Effective mass along ∇z from the ground state's density, in a rhombohedral lattice with space group R32

In the infinite continuum, H = −∇² + (∇²√ρ)/√ρ has ground state √ρ, where

ρ = 1 − 0.25 C₁ + 0.3 C₂
C₁ = cos(x + z) + cos(y − z) + cos(x − y − z)
C₂ = sin(2x − y) − sin(x − 2y) − sin(x + y)

The coordinates are the phases of the reciprocal basis vectors, in which ∇² = ∂x² + ∂x∂y + ∂y² + 0.75∂z². For small k along ∇z the lowest band is φ|k|². Bound φ = m/m*, which is also a mean-field condensate's superfluid fraction at this density.

Bounds are rounded outwards (lower ones down, upper ones up). Percentages come from the printed numbers.

For periodic u, the state √ρ exp(iκ(z + u)) has energy κ²J, where J = ⟨ρ|∇(z + u)|²⟩ is a mean over the cell. The best u is exact to order κ², so φ = min J/0.75. Subdividing the cell proves 0.14 ≤ ρ ≤ 1.86, so φ ≥ 0.14. By Cauchy–Schwarz, any conserved current also gives a lower bound. A uniform one gives φ ≥ 1/⟨1/ρ⟩ ≥ 0.69, and straight streamlines (Leggett) the mean of each line's harmonic mean, φ ≥ 0.88. At fixed z, ρ averages to 1, so no u(z) improves on φ ≤ 1.

Any u has a residual r = ∇·ρ∇(z + u), and correcting it would lower J by exactly ⟨r (−∇·ρ∇)⁻¹ r⟩. Replacing ρ there by its extremes puts the minimum between J − R/0.14 and J − R/1.86, where R = ⟨r (−∇²)⁻¹ r⟩. These four waves are needed, with −∇²f = tf:

wave | t | mean square
f₁ = sin(x + z) − sin(y − z) − sin(x − y − z) | 1.75 | 3/2
f₂ = sin(x − 2z) − sin(y + 2z) − sin(x − y + 2z) | 4 | 3/2
f₃ = sin(2x + 2z) − sin(2y − 2z) − sin(2x − 2y − 2z) | 7 | 3/2
f₄ = cos(3x − 2y − z) − cos(3x − y + z) − cos(2x − 3y − z) + cos(2x + y + z) + cos(x − 3y + z) − cos(x + 2y − z) | 7.75 | 3

∇z·∇C₁ = −0.75 f₁ and ∇z·∇C₂ = 0. So u = 0 has r = 0.1875 f₁ and R = 0.1875²×(3/2)/1.75 ≈ 0.03013, giving 0.713 ≤ φ ≤ 0.979, which gains nothing from below. Next vary u in f₁.

−∇·(C₁∇f₁) = −2 f₂ + (7/4) f₃
−∇·(C₂∇f₁) = (13/8) f₄

With coefficient c₁, J = 0.75 − 0.5625 c₁ + 2.625 c₁². Near its minimum, u = 0.11 f₁ has J ≈ 0.7199 and
r = −0.005 f₁ − 0.055 f₂ + 0.048125 f₃ − 0.053625 f₄.
Then R ≈ 0.00277 (41% from f₂, 40% from f₄, 18% from f₃ and the rest from f₁), so 0.933 ≤ φ ≤ 0.958. The best u has the symmetry of ∇z·∇ρ, and all such waves up to a cutoff give:

symmetrized waves in u | J/0.75 ≤ | φ ≥ | φ ≤ | width/(1 − φ) | time
1 with t ≤ 1.75 | 0.960 | 0.935 | 0.958 | 51% | 4 ms
3 with t ≤ 4.75 | 0.959 | 0.941 | 0.958 | 38% | 0.7 ms
7 with t ≤ 7.75 | 0.9560 | 0.9526 | 0.9558 | 7.2% | 0.9 ms
17 with t ≤ 15.75 | 0.9557 | 0.9537 | 0.9556 | 4.2% | 11 ms
39 with t ≤ 25.75 | 0.95536 | 0.95499 | 0.95534 | 0.78% | 5 ms
90 with t ≤ 43.75 | 0.955292 | 0.955229 | 0.955287 | 0.13% | 20 ms
199 with t ≤ 75 | 0.9552781 | 0.9552727 | 0.9552777 | 0.011% | 22 ms
442 with t ≤ 127 | 0.95527683 | 0.95527643 | 0.95527680 | 0.00083% | 0.1 s

So 1.04681700 ≤ m*/m ≤ 1.04681742. Second order in ρ − 1 gives 1 − 0.03013/0.75, which is provably too high, by about 10% of 1 − φ. Along ∇x, φ lies in [0.8901, 0.8904], so that direction is heavier.

Changing the modulation gives:

ρ | second order | certified φ
1 − 0.125 C₁ + 0.15 C₂ | 0.9900 | [0.9897, 0.9898]
1 + 0.3 C₂ | 1 | 1
1 − 0.25 C₁ | 0.9598 | [0.9573, 0.9574]